Delsarte–Yudin bounds for 61 axes on ℝP² with the Yukawa repulsion exp(−8r)/r

N = 61 undirected axes in ℝ³ act as classical particles. Two at an angle θ have the distance r = sin θ. The energy E sums exp(−8r)/r over all 1830 pairs, and E₀ is its minimum.

Bounds are rounded outwards (lower ones down, upper ones up). Gaps come from the printed bounds.

Write exp(−8r)/r as f(t), with t = cos²θ. The zonal polynomials of ℝP² are P₁ = (3t − 1)/2, P₂ = (35t² − 30t + 3)/8, P₃ = (231t³ − 315t² + 105t − 5)/16, P₄ = (6435t⁴ − 12012t³ + 6930t² − 1260t + 35)/128, P₅ = (46189t⁵ − 109395t⁴ + 90090t³ − 30030t² + 3465t − 63)/256, … By the addition theorem, each structure factor S_k = 1 + (2/61) Σ_pairs P_k(t) is a sum of squares. For h = Σ c_k P_k,
E = 1860.5 c₀ − 30.5 h(1) + Σ_pairs (f − h) + 30.5 Σ_(k≥1) c_k S_k,
so E₀ ≥ 1860.5 c₀ − 30.5 h(1) if h ≤ f and c₁, c₂, … ≥ 0.

Where should h touch f? The uniform moments are ⟨t^j⟩ = 1/3, 1/5, 1/7, 1/9, 1/11, 1/13, 1/15, 1/17, 1/19, … If S₁ to S_m vanished, a particle's 60 partners would have Σ t^j = 61⟨t^j⟩ − 1 = 58/3, 56/5, 54/7, 52/9, 50/11, 48/13, 46/15, 44/17, 42/19, … up to j = m. Rule m, the Gauss or Radau quadrature for these sums, puts w partners at each root t of a polynomial. As f's derivatives are nonnegative, its Hermite interpolant there is an h ≤ f. Each has c_k ≥ 0, and proves E₀ ≥ 30.5 Σ w f. The last column is the rule's own 1 + Σ w P_(m+1)(t), which no real configuration can make negative. All entries are calculated from the unrounded t and w.
m | polynomial | t (w) | f(t) | lower bound | S_(m+1)
1 | 90t − 29 | 0.322 (60) | 0.001675 | 3.0 | −22
2 | t(145t − 84) | 0 (26.63), 0.579 (33.37) | 0.0003355, 0.008601 | 9.0 | −18
3 | 1925t² − 1590t + 153 | 0.111 (39.02), 0.715 (20.98) | 0.0005625, 0.02611 | 17.3 | −15
4 | t(3213t² − 3430t + 705) | 0 (16.98), 0.278 (28.6), 0.790 (14.42) | 0.0003355, 0.001313, 0.05561 | 25.7 | −13
5 | 5313t³ − 6930t² + 2205t − 100 | 0.054 (27.85), 0.417 (21.52), 0.834 (10.63) | 0.0004297, 0.002906, 0.09371 | 32.64 | −11
6 | t(8580t³ − 13167t² + 5670t − 595) | 0 (12.37), 0.155 (22.63), 0.519 (16.68), 0.860 (8.32) | 0.0003355, 0.0006972, 0.005633, 0.1337 | 37.41 | −8.7
7 | 212355t⁴ − 372372t³ + 200970t² − 34020t + 875 | 0.031 (21.28), 0.256 (18.47), 0.591 (13.32), 0.875 (6.94) | 0.0003864, 0.001167, 0.009404, 0.1677 | 40.20 | −6.3
8 | t(303875t⁴ − 592020t³ + 378378t² − 87780t + 5355) | 0 (9.48), 0.093 (17.99), 0.336 (15.23), 0.636 (11.09), 0.883 (6.21) | 0.0003355, 0.0005165, 0.001815, 0.01325, 0.1888 | 41.456 | −3.0
9 | 369512t⁵ − 765765t⁴ + 540540t³ − 150150t² + 13860t − 189 | 0.016 (15.58), 0.144 (15), 0.376 (13.25), 0.651 (10.16), 0.885 (6.01) | 0.0003612, 0.0006604, 0.002280, 0.01500, 0.1948 | 41.730 | 3.7
At m = 10, the rule has a root outside (0, 1). Rule 9 has S₁₁ = 10, S₁₂ = −7.0, S₁₃ = 1.6, S₁₄ = −0.12, S₁₅ = 0.65.

For an explicit h of degree 4, round the nodes to 0, 0.3, 0.3, 0.8, 0.8 (doubled where h is tangent). Calculated unrounded and shown to 4 decimals, f's divided differences are
order 0: 0.0003, 0.0015, 0.0015, 0.0625, 0.0625
order 1: 0.0038, 0.0081, 0.122, 0.715
order 2: 0.0144, 0.2277, 1.186
order 3: 0.2666, 1.9166
order 4: 2.0624
h = 0.0003 + 0.0038t + 0.0144t(t − 0.3) + 0.2666t(t − 0.3)² + 2.0624t(t − 0.3)²(t − 0.8)
= 0.0003 − 0.125t + 1.03t² − 2.6208t³ + 2.0624t⁴
= 0.0194 + 0.0906 P₁ + 0.1108 P₂ + 0.0851 P₃ + 0.041 P₄.
Here f − h = t(t − 0.3)²(t − 0.8)² f⁽⁵⁾(ξ)/120 ≥ 0, h(1) = 0.347 and E₀ ≥ 25.

Rule 9 violates S₁₂ ≥ 0. Linear programs go further, with h ≤ f proved in interval arithmetic.
degree | k > 9 held at S_k ≈ 0 | nearest shells t (w) with w ≥ 0.01, uncertified | lower bound | next S_k ≤ −0.002 (k ≤ 28) | seconds
12 | 12 | 0.388 (12.37), 0.654 (9.97), 0.885 (5.98) | 41.757 | S₁₃ = −6.4 | 0.1
13 | 12, 13 | 0.42 (9.36), 0.658 (9.55), 0.885 (5.94) | 41.793 | S₁₄ = −5.6 | 0.09
14 | 12, 13, 14 | 0.49 (5.27), 0.666 (8.69), 0.886 (5.9) | 41.831 | S₁₅ = −4.6 | 0.1
15 | 12, 13, 14, 15 | 0.557 (4.96), 0.679 (7.07), 0.886 (5.85) | 41.863 | S₁₆ = −3.3 | 0.1
28 | 12, 13, 14, 15, 16, 17, 20, 23, 24, 25, 26 | 0.603 (6.37), 0.697 (4.69), 0.886 (5.81) | 41.886 | – | 0.2

The best of 1000 numerical descents has, numerically, the point group Ih, 4 kinds of site (30 + 15 + 10 + 6) and the Delaunay coordinations 5 (×6), 6 (×55), with t from 0 to 0.899. Its verified energy gives 41.886 ≤ E₀ ≤ 42.120. Relative to the upper bound, the gap is 93% at degree 1, 79% at 2, 59% at 3, 39% at 4, 23% at 5, 11% at 6, 4.6% at 7, 1.6% at 8, 0.93% at 9, 0.86% at 12, 0.78% at 13, 0.69% at 14, 0.61% at 15 and 0.56% at 28.

Of the remaining gap of 0.234, Σ (f − h) supplies 52.5% (all shares are uncertified, and from unrounded values). Here the trial's pairs are assigned to the relaxed optimum's nearest shell in t, for the first 7 of 11:
r | partners, relaxed | partners, trial | share of gap
0.337 | 5.81 | 5.9 | 50.9%
0.551 | 4.69 | 5.9 | 1.3%
0.630 | 6.37 | 5.41 | 0.3%
0.771 | 5.19 | 2.95 | under 0.1%
0.798 | 3.97 | 7.87 | under 0.1%
0.852 | 6.15 | 4.92 | under 0.1%
0.919 | 4.56 | 2.46 | under 0.1%
The S_k supply 47.5%, with 14.6% from those that the next table leaves out. Forbidding P_k at degree 28 adds the last column to the relative gap. A 0 means zero within the solvers' tolerance.
k | c_k | relaxed S_k | trial S_k | share of gap | loss
1 | 0.191 | 0 | 0 | 0% | 97%
2 | 0.261 | 0 | 0 | 0% | 88%
5 | 0.152 | 0 | 0.0058 | 11.5% | 32%
7 | 0.0492 | 0 | 0 | 0% | 8.8%
8 | 0.0201 | 0 | 0.042 | 11.1% | 3.4%
9 | 0.00514 | 0 | 0.034 | 2.3% | 0.59%
10 | 0 | 6.1 | 6.5 | 0% | 0
11 | 0 | 2.7 | 1.7 | 0% | 0
12 | 0.00144 | 0 | 0.42 | 8.0% | 0.23%

No slack term can exceed the gap, so a ground state has every r ≥ 0.21 (by interval bounds on the last f − h; the trial's least is 0.318) and S₁ ≤ 0.234/(30.5c₁) ≤ 0.041.